Ground-state phase diagram of the hard-core lattice gas on the checkerboard lattice

The infinite checkerboard lattice consists of the integer points (x, y) with x + y odd, with metric R² = x² + y². Only symmetries that also keep the grid of points with x and y both even count. Each site has an occupation n = 0 or 1, and H = Σ V nᵢnⱼ − Σ μ nᵢ, counting each pair once, with couplings labelled by symmetry class. No two particles may form a pair of class 1 or 2.

class | R² | example | pairs per site
1 | 2 | (1,0) to (0,1) | 2
2 | 4 | (−1,0) to (1,0) | 1
2′ | 4 | (0,1) to (2,1) | 1
3 | 8 | (−1,0) to (1,2) | 2
4 | 10 | (3,0) to (0,1) | 4

Bound the ground-state energy per site, E₀, for all real V₂′, V₃, V₄ and μ.

With spatial averages θ = ⟨n⟩ and P = ⟨nᵢnⱼ⟩, the energy per site is E = −μθ + V₂′P₂′ + 2V₃P₃ + 4V₄P₄. An inequality that holds in every state of a small cluster can be averaged over all the cluster's symmetry images. That makes it a linear constraint on these moments in any configuration, periodic or not. Below, a, b, c, … are the values on a cluster's sites, in order, and brackets give the classes of their pairs.

On the triangle a (0,−1), b (3,0), c (0,1) [ac excluded; ab, bc in class 4], the integer N = a−b+c has ⟨N⟩ = θ and ⟨N²⟩ = 3θ − 4P₄, so N(N−1) ≥ 0 gives L₁ = θ − 2P₄ ≥ 0.
On the 4-site cluster a (0,−1), b (1,0), c (−2,1), d (0,1) [ab, ad, bd excluded; cd in 2′; ac in 3; bc in 4], N = a+b−c+d has ⟨N⟩ = 2θ and ⟨N²⟩ = 4θ − 2P₂′ − 2P₃ − 2P₄, so N(N−1) ≥ 0 gives L₂ = θ − P₂′ − P₃ − P₄ ≥ 0.
On a (0,−1), b (−1,0), c (1,0), d (0,1), e (2,1), f (1,2) [ab, ac, ad, bc, bd, cd, ce, df, ef excluded; cf, de in 2′; ae, bf in 3; af, be in 4], N = a+b+c+d+e+f has ⟨N⟩ = 6θ and ⟨N²⟩ = 6θ + 4P₂′ + 4P₃ + 4P₄, so (N−1)(N−2) ≥ 0 gives L₃ = 1 − 6θ + 2P₂′ + 2P₃ + 2P₄ ≥ 0.
On a (0,−1), b (2,−1), c (−1,0), d (1,0), e (0,1), f (2,1), g (1,2) [ac, ad, ae, bd, bf, cd, ce, de, df, eg, fg excluded; ab, dg, ef in 2′; af, be, cg in 3; ag, bc, bg, cf in 4], N = a+b+c+d+e+f+g has ⟨N⟩ = 7θ and ⟨N²⟩ = 7θ + 6P₂′ + 6P₃ + 8P₄, so (N−1)(N−2) ≥ 0 gives L₄ = 1 − 7θ + 3P₂′ + 3P₃ + 4P₄ ≥ 0.
On a (0,−1), b (2,−1), c (−1,0), d (1,0), e (3,0), f (0,1), g (2,1), k (−1,2), l (1,2), m (0,3), add these lines, whose means follow the arrows:
  −(a + b + c + d + f + g + k + l) → −8θ
  ab + ck + dl + fg → 4P₂′
  ag + bf + cl + dk → 4P₃
  ae + ak + al + bc + bl + cg + cm + gk → 8P₄
  bk − em → 0, in a further class 6, with R² = 18
Over 53 allowed states the least sum is −1, so L₅ = 1 − 8θ + 4P₂′ + 4P₃ + 8P₄ ≥ 0.

These, with the obvious P₂′ ≥ 0, P₃ ≥ 0 and P₄ ≥ 0, enclose a polytope with 8 vertices. As E is linear, its least value at a vertex bounds E₀ from below.

vertex | k with Lₖ = 0 | θ | P₂′ | P₃ | P₄ | E
I | 1, 2 | 0 | 0 | 0 | 0 | 0
II | 2, 3, 4, 5 | 1/4 | 1/4 | 0 | 0 | (V₂′ − μ)/4
III | 2, 3, 4, 5 | 1/4 | 0 | 1/4 | 0 | (2V₃ − μ)/4
IV | 1, 2, 3 | 1/4 | 0 | 1/8 | 1/8 | (V₃ + 2V₄ − μ)/4
V | 5 | 1/8 | 0 | 0 | 0 | −μ/8
VI | 1, 3, 4 | 1/5 | 0 | 0 | 1/10 | (2V₄ − μ)/5
VII | 4, 5 | 1/6 | 0 | 0 | 1/24 | (V₄ − μ)/6
VIII | 1, 2, 3 | 1/4 | 1/8 | 0 | 1/8 | (V₂′ + 4V₄ − 2μ)/8

Periodic structures realize these:
I: the empty lattice.
II: particles only where y ≡ 1 mod 4 (4-site cell).
III: particles only at (0,1), with periods (2,2), (2,−2) (4-site √2×√2 cell).
IV: particles only where 3x + y ≡ 1 mod 8 (8-site cell).
V: particles only at (0,1), with periods (4,0), (0,4) (8-site 2×2 cell).
VI: particles only where 2x − y ≡ 0 mod 5 (10-site √5×√5 cell).
VII: particles only where 3x + y ≡ 1 mod 12 (12-site cell).
VIII: particles only at (3,0), (−2,1), (0,1), (3,2), with periods (4,4), (4,−4) (16-site 2√2×2√2 cell).

As all 8 are realized, the bound is always exact. A realized vertex is a ground state wherever no adjacent vertex (in brackets) is lower, for example:
VI: μ ≥ 2V₄ (I), 5V₂′ ≥ 8V₄ + μ (II), 10V₃ ≥ 8V₄ + μ (III), 5V₃ + 2V₄ ≥ μ (IV), μ ≥ 7V₄ (VII), 5V₂′ + 4V₄ ≥ 2μ (VIII).
VII: 3V₂′ ≥ 2V₄ + μ (II), 6V₃ ≥ 2V₄ + μ (III), μ ≥ 4V₄ (V), 7V₄ ≥ μ (VI).
VIII: 2μ ≥ V₂′ + 4V₄ (I), V₂′ ≥ 4V₄ (II), 2V₃ ≥ V₂′ (IV), 2μ ≥ 5V₂′ + 4V₄ (VI).

The last table starts from the box in which each moment has its own range, and admits the Lₖ by cluster size. It counts the region's vertices and those that a structure realizes. The searches whose results were kept took 0.09 s, with candidate clusters and inequalities already listed.

inequalities | vertices | realized | relative volume
none | 16 | 1 | 11900
up to 3 sites | 12 | 1 | 2970
up to 4 sites | 7 | 1 | 434
up to 6 sites | 7 | 6 | 1.10
up to 7 sites | 7 | 6 | 1.02
up to 10 sites | 8 | 8 | 1.00